When does the tail ln(r)/r³ outside a hard core first bind in the s wave? Pointwise and averaged bounds

Take H = −∇² − g v(r) (ħ = 1, mass ½) in the continuum in three dimensions, with v(r) = ln(r)/r³ outside a hard core at r = 1, where the wavefunction vanishes. Bound states with ℓ = 0 appear at g = g₁, g₂, …. Write the radial function at zero energy as f/r, and bound g₁ by iterating from f₀ = 1. Compare the start 1 − 1/r², and the case of ℓ = 1.

Bounds are rounded outwards (lower ones down, upper ones up), and Temple's parameter ρ is rounded down. Errors and gaps come from the printed numbers.

Let h = Gf be the bounded solution of −h″ = v f with h(1) = 0. G has a positive kernel and eigenvalues 1/gⱼ, so g₁ lies between the extremes of f/Gf for any positive f (Collatz–Wielandt). Put fₙ₊₁ = Gfₙ.

v f₀ = ln(r)/r³
f₁ = 3/4 − 3/(4r) − ln(r)/(2r)
f₀/f₁ has its minimum 1/(3/4) = 4/3 ≈ 1.3333 at r = ∞, and diverges at r = 1.
v f₁ = 3 ln(r)/(4r³) − 3 ln(r)/(4r⁴) − ln²(r)/(2r⁴)
f₂ = 10/27 − 9/(16r) − 3 ln(r)/(8r) + 83/(432r²) + 19 ln(r)/(72r²) + ln²(r)/(12r²)
f₁/f₂ has its minimum (3/4)/(10/27) = 81/40 = 2.025 at r = ∞, and has its maximum, from the slopes, (1/4)/(29/432) = 108/29 ≈ 3.7241 at r = 1.
v f₂ = 10 ln(r)/(27r³) − 9 ln(r)/(16r⁴) − 3 ln²(r)/(8r⁴) + 83 ln(r)/(432r⁵) + 19 ln²(r)/(72r⁵) + ln³(r)/(12r⁵)
f₃ = 6575/41472 − 5/(18r) − 5 ln(r)/(27r) + 83/(576r²) + 19 ln(r)/(96r²) + ln²(r)/(16r²) − 1031/(41472r³) − 181 ln(r)/(3456r³) − 59 ln²(r)/(1728r³) − ln³(r)/(144r³)
f₂/f₃ has its minimum (10/27)/(6575/41472) = 3072/1315 ≈ 2.3361 at r = ∞, and has its maximum, from the slopes, (29/432)/(113/4608) = 928/339 ≈ 2.7375 at r = 1. Then f₄ is found in the same way, but not written out.

G is symmetric, so aᵢ₊ⱼ = ∫₁^∞ v fᵢ fⱼ dr depends only on i + j, and each aₖ/aₖ₊₁ is a Rayleigh quotient above g₁.
a₀ = 1/4 = 0.25
a₁ = 3/16 − 1/12 − 1/27 = 29/432 ≈ 0.06712963, a₀/a₁ = 108/29 ≈ 3.724138
a₂ = 5/54 − 1/16 − 1/36 + 83/6912 + 19/2304 + 1/512 = 113/4608 ≈ 0.02452257, a₁/a₂ = 928/339 ≈ 2.737463
a₃ ≈ 0.0094958929, a₂/a₃ = 57206250/22152019 ≈ 2.582440
a₄ ≈ 0.0037333455, a₃/a₄ ≈ 2.543534

Temple's inequality needs a number ρ ≤ g₂. Here Tr G = ∫₁^∞ r v (1 − 1/r) dr = 3/4 = 0.75, so g₁ ≤ a₁/a₂ ≤ 2.738 gives g₂ ≥ 1/(3/4 − 1/2.738) ≥ 2.59. Likewise Tr G² = 77/432 ≈ 0.17824 gives g₂ ≥ 4.72. With ρ = 4.72, g₁ ≥ (ρaₖ₊₁ − aₖ)/(ρaₖ₊₂ − aₖ₊₁) if the numerator is positive, and k = 0 gives about 0.0668519/0.0486169. The row for fₙ gives the extremes of fₙ₋₁/fₙ, and then Temple's lower and Rayleigh's upper bound from the unrounded moments up to a₂ₙ, each pair with its relative gap.

iterate | least ratio | greatest | gap/g₁ | Temple | Rayleigh | gap/g₁
f₁ | 1.33 | none | open | 1.37 | 2.74 | 54%
f₂ | 2.02 | 3.73 | 68% | 2.498 | 2.544 | 1.8%
f₃ | 2.33 | 2.74 | 16% | 2.5250 | 2.5290 | 0.16%
f₄ | 2.459 | 2.583 | 4.9% | 2.52724 | 2.52763 | 0.015%

A validated node count gives 2.527471 < g₁ < 2.527472, and g₂ ≈ 8.011. Measured from the middle of that interval, the last step divided the least ratio's error by 2.9 and Rayleigh's by 9.6. Knowing g₂ ≥ 8.01 would raise Temple's bound at f₂ to 2.5254, and cut its error from 1.2% to 0.082%.

Starting instead from f₀ = 1 − 1/r²:
v f₀ = ln(r)/r³ − ln(r)/r⁵
f₁ = 101/144 − 3/(4r) − ln(r)/(2r) + 7/(144r³) + ln(r)/(12r³)
f₀/f₁ has its minimum 1/(101/144) = 144/101 ≈ 1.4257 at r = ∞, and has its maximum, from the slopes, 2/(3/16) = 32/3 ≈ 10.667 at r = 1.
v f₁ = 101 ln(r)/(144r³) − 3 ln(r)/(4r⁴) − ln²(r)/(2r⁴) + 7 ln(r)/(144r⁶) + ln²(r)/(12r⁶)
f₂ = 290543/864000 − 101/(192r) − 101 ln(r)/(288r) + 83/(432r²) + 19 ln(r)/(72r²) + ln²(r)/(12r²) − 227/(96000r⁴) − 89 ln(r)/(14400r⁴) − ln²(r)/(240r⁴)
f₁/f₂ has its minimum (101/144)/(290543/864000) = 606000/290543 ≈ 2.0857 at r = ∞, and has its maximum, from the slopes, (3/16)/(12583/216000) = 40500/12583 ≈ 3.2186 at r = 1.
a₀ = 1/4 − 1/8 + 1/36 = 11/72 ≈ 0.1527778
a₁ = 101/576 − 1/12 − 1/27 − 101/2304 + 23/720 + 7/750 − 1/1008 − 1/2058 ≈ 0.05093985, a₀/a₁ = 45276000/15096127 ≈ 2.999180
a₂ ≈ 0.01924480, a₁/a₂ ≈ 2.646941
So a₁/a₂ gives g₁ ≤ 2.65, an error of 4.8% instead of 8.4%, and f₁/f₂ lies between 2.08 and 3.22, a gap of 45% instead of 68%.

For ℓ = 1, the radial function is f/r², −h″ + 2h′/r = v f with h(1) = 0, and aᵢ₊ⱼ = ∫₁^∞ v fᵢ fⱼ dr/r². From f₀ = 1:
v f₀ = ln(r)/r³
f₁ = 5/16 − 5/(16r) − ln(r)/(4r)
f₀/f₁ has its minimum 1/(5/16) = 16/5 = 3.2 at r = ∞, and diverges at r = 1.
v f₁ = 5 ln(r)/(16r³) − 5 ln(r)/(16r⁴) − ln²(r)/(4r⁴)
f₂ = 1801/32000 − 25/(256r) − 5 ln(r)/(64r) + 331/(8000r²) + 53 ln(r)/(800r²) + ln²(r)/(40r²)
f₁/f₂ has its minimum (5/16)/(1801/32000) = 10000/1801 ≈ 5.5525 at r = ∞, and has its maximum, from the slopes, (1/16)/(97/32000) = 2000/97 ≈ 20.619 at r = 1.
a₀ = 1/16 = 0.0625
a₁ = 5/256 − 1/80 − 1/250 = 97/32000 = 0.00303125, a₀/a₁ = 2000/97 ≈ 20.61856
a₂ = 1801/512000 − 1/256 − 1/800 + 331/288000 + 53/86400 + 1/8640 = 221/921600 ≈ 0.0002398003, a₁/a₂ = 13968/1105 ≈ 12.64072
a₃ ≈ 0.00002180272, a₂/a₃ ≈ 10.99864
a₄ ≈ 2.093308×10⁻⁶, a₃/a₄ ≈ 10.41544
Tr G³ = 16679/13824000 ≈ 0.0012065 and g₁ ≤ a₁/a₂ ≤ 12.641 allow ρ = 11.2. Temple's quotient at f₂ is about (4.39014×10⁻⁶)/(1.64233×10⁻⁶), so the moments give 2.67 ≤ g₁ ≤ 10.42, while f₁/f₂ lies between 5.55 and 20.7. These gaps are 78% and 152% of the node count's g₁ ≈ 9.939.